Bounds along a uniform stretch of BeLi⁵⁺

Two electrons move in the continuum around fixed nuclei: Be and Li are a distance R apart. In atomic units Ĥ = h₁ + h₂ + 1/r₁₂ + 12/R, with h = −∇²/2 − 4/r_Be − 3/r_Li, and the last term of Ĥ is the Coulomb energy among the centres. A third electron is also added, with its own h and repulsions. The point group is C∞v, of whose rotations about the z axis only multiples of 45° are used to sort the states. Enclose the lowest singlet, triplet, doublet and quartet at R = 0.25, 0.5, 0.8, 1.25, 2 and 2.5, and the two-electron levels between those sizes.

Bounds are rounded outwards (lower ones down, upper ones up), with a²L rounded down and the tangents' coefficients up. Gaps come from the printed numbers.

Certified lower bounds on the lowest few levels of h are:

R | 1σ | 2σ | 3σ | 1π
0.25 | −18.680 | −6.729 | −5.320 | −5.877
0.5 | −14.617 | −7.832 | −4.625 | −5.408
0.8 | −12.089 | −8.237 | −4.072 | −4.860
1.25 | −10.462 | −7.629 | −3.605 | −4.205
2 | −9.512 | −6.531 | −3.811 | −3.493
2.5 | −9.211 | −6.123 | −3.606 | −3.198

The electrons' repulsion is positive, so filling those levels gives a lower bound, called bare. Bazley's bound restores part of the repulsion, by the Cauchy–Schwarz inequality 1/r₁₂ ≥ (Q r₁₂ Q)⁻¹ on a set Q of orbital pairs. Correlated Gaussians give the upper bound. If that lies below Bazley's bound ρ on the next level of the same symmetry (or a later one, if several are treated together), their residual, weighted by the inverse kinetic energy, gives a third lower bound (Temple and Lehmann). The lowest singlet has no node and so is totally symmetric, while for other spins the lower bounds are taken over every symmetry and Gaussians are tried in the likeliest. The leading configurations' weights are uncertified. These first tables omit the Coulomb energy among the centres, and give in brackets the gap to the upper bound as a share of the trial function's mean electron repulsion W.

R | lowest singlet found | W | bare | Bazley | ρ | best enclosure
0.25 | ¹Σ⁺ (1σ)² 99% | 3.047 | −37.360 | −34.370 (6.0%) | −23.569 | [−34.18584986, −34.18584001] (0.00032%)
0.5 | ¹Σ⁺ (1σ)² 99% | 2.350 | −29.234 | −26.924 (6.6%) | −20.441 | [−26.7684673, −26.7684534] (0.00059%)
0.8 | ¹Σ⁺ (1σ)² 97% | 1.972 | −24.178 | −22.189 (7.5%) | −18.593 | [−22.0418905, −22.0418657] (0.0013%)
1.25 | ¹Σ⁺ (1σ)² 93%, 1σ 2σ 5% | 1.967 | −20.924 | −18.883 (9.1%) | −17.07 | [−18.7040213, −18.7039801] (0.0021%)
2 | ¹Σ⁺ (1σ)² 97% | 2.172 | −19.024 | −16.901 (10%) | −15.52 | [−16.6762303, −16.6761501] (0.0037%)
2.5 | ¹Σ⁺ (1σ)² 98% | 2.187 | −18.422 | −16.298 (11%) | −14.927 | [−16.0624186, −16.0623838] (0.0016%)

R | lowest triplet found | W | bare | Bazley | ρ | best enclosure
0.25 | ³Σ⁺ 1σ 2σ 98% | 1.470 | −25.409 | −23.897 (1.5%) | −22.921 | [−23.876004, −23.875066] (0.064%)
0.5 | ³Σ⁺ 1σ 2σ over 99% | 1.401 | −22.449 | −21.041 (2.1%) | −18.314 | [−21.012061, −21.011811] (0.018%)
0.8 | ³Σ⁺ 1σ 2σ over 99% | 1.150 | −20.326 | −19.174 (2.0%) | −15.332 | [−19.1513565, −19.1513187] (0.0033%)
1.25 | ³Σ⁺ 1σ 2σ over 99% | 0.825 | −18.091 | −17.261 (1.9%) | −13.266 | [−17.2455226, −17.2454989] (0.0029%)
2 | ³Σ⁺ 1σ 2σ over 99% | 0.514 | −16.043 | −15.527 (1.9%) | −12.507 | [−15.5171381, −15.5170789] (0.012%)
2.5 | ³Σ⁺ 1σ 2σ over 99% | 0.406 | −15.334 | −14.927 (4.7%) | −12.074 | [−14.9080936, −14.9080525] (0.010%)

R | lowest doublet found | W | bare | Bazley | ρ | best enclosure
0.25 | ²Σ⁺ | 5.768 | −44.089 | −38.062 (4.1%) | −37.55 | [−38.062, −37.826] (4.1%)
0.5 | ²Σ⁺ | 5.270 | −37.066 | −31.715 (5.0%) | −29.712 | [−31.4789, −31.4515] (0.52%)
0.8 | ²Σ⁺ | 4.571 | −32.415 | −27.847 (5.6%) | −24.643 | [−27.60119, −27.59301] (0.18%)
1.25 | ²Σ⁺ | 3.827 | −28.553 | −24.749 (6.1%) | −22.374 | [−24.51962, −24.51542] (0.11%)
2 | ²Σ⁺ | 3.209 | −25.555 | −22.399 (7.2%) | −19.955 | [−22.167788, −22.166841] (0.030%)
2.5 | ²Σ⁺ | 2.999 | −24.545 | −21.609 (8.3%) | −19.056 | [−21.361828, −21.361324] (0.017%)

R | lowest quartet found | W | bare | Bazley | ρ | best enclosure
0.25 | ⁴Π | 3.636 | −31.286 | −27.406 (1.3%) | −26.695 | [−27.406, −27.359] (1.3%)
0.5 | ⁴Π | 3.441 | −27.857 | −24.248 (1.6%) | −22.495 | [−24.2175, −24.1939] (0.69%)
0.8 | ⁴Π | 2.979 | −25.186 | −22.092 (2.0%) | −20.658 | [−22.0528, −22.0318] (0.70%)
1.25 | ⁴Π | 2.386 | −22.296 | −19.818 (1.8%) | −18.79 | [−19.7957, −19.7743] (0.90%)
2 | ⁴Σ⁺ | 1.948 | −19.854 | −17.829 (1.8%) | −17.469 | [−17.829, −17.7949] (1.8%)
2.5 | ⁴Σ⁺ | 1.704 | −18.940 | −17.188 (2.4%) | −16.768 | [−17.1817, −17.1474] (2.0%)

The other symmetries are above −19.498 at R = 1.25 and above −17.681 at 2, so ⁴Π and ⁴Σ⁺ cross between those sizes.

R | triplet − singlet with Bazley's bounds | with the best
0.25 | [10.28884001, 10.494934] | [10.30983601, 10.31078386]
0.5 | [5.7274534, 5.912189] | [5.7563924, 5.7566563]
0.8 | [2.8678657, 3.0376813] | [2.8905092, 2.8905718]
1.25 | [1.4429801, 1.6375011] | [1.4584575, 1.4585224]
2 | [1.1491501, 1.3839211] | [1.1590120, 1.1591514]
2.5 | [1.1353838, 1.3899475] | [1.1542902, 1.1543661]

Scaling lengths by R turns R²Ĥ into a kinetic energy plus R times a fixed potential, so for the total energy R²E is concave. At each size a, adding the centres' unrounded energy gives totals L ≤ E ≤ U. Chords of a²L bound R²E from below, and the trial function, of kinetic energy T, gives the tangent a²T + a(U − T)R from above. U is raised by 0.0001, which covers the rounding of T for R ≥ a/2.

a | singlet [L, U] | T | a²L | tangent | halfway to the next size
0.25 | [13.8141, 13.8143] | 24.2485 | 0.8633 | 1.5156 − 2.6085R | E(0.375) ∈ [0.6, 3.5]
0.5 | [−2.7685, −2.7683] | 15.9631 | −0.6922 | 3.9908 − 9.3657R | E(0.65) ∈ [−6.2, −4.9]
0.8 | [−7.0419, −7.0417] | 13.0604 | −4.5069 | 8.3587 − 16.0816R | E(1.025) ∈ [−9.0, −7.7]
1.25 | [−9.1041, −9.1038] | 12.8552 | −14.2252 | 20.0863 − 27.4487R | E(1.625) ∈ [−10.8, −9.2]
2 | [−10.6763, −10.6760] | 13.5648 | −42.7052 | 54.2592 − 48.4816R | E(2.25) ∈ [−11.17, −10.83]
2.5 | [−11.2625, −11.2622] | 13.6314 | −70.3907 | 85.1963 − 62.2340R | —

a | triplet [L, U] | T | a²L | tangent | halfway to the next size
0.25 | [24.1239, 24.1251] | 19.5227 | 1.5077 | 1.2202 + 1.1506R | E(0.375) ∈ [8.0, 11.7]
0.5 | [2.9879, 2.9883] | 17.1651 | 0.7469 | 4.2913 − 7.0884R | E(0.65) ∈ [−2.3, −0.8]
0.8 | [−4.1514, −4.1512] | 14.9762 | −2.6569 | 9.5848 − 15.3019R | E(1.025) ∈ [−7.0, −5.8]
1.25 | [−7.6456, −7.6453] | 13.0609 | −11.9463 | 20.4077 − 25.8827R | E(1.625) ∈ [−9.5, −8.1]
2 | [−9.5172, −9.5169] | 12.4745 | −38.0688 | 49.8980 − 43.9828R | E(2.25) ∈ [−10.00, −9.69]
2.5 | [−10.1081, −10.1079] | 12.4764 | −63.1757 | 77.9775 − 56.4607R | —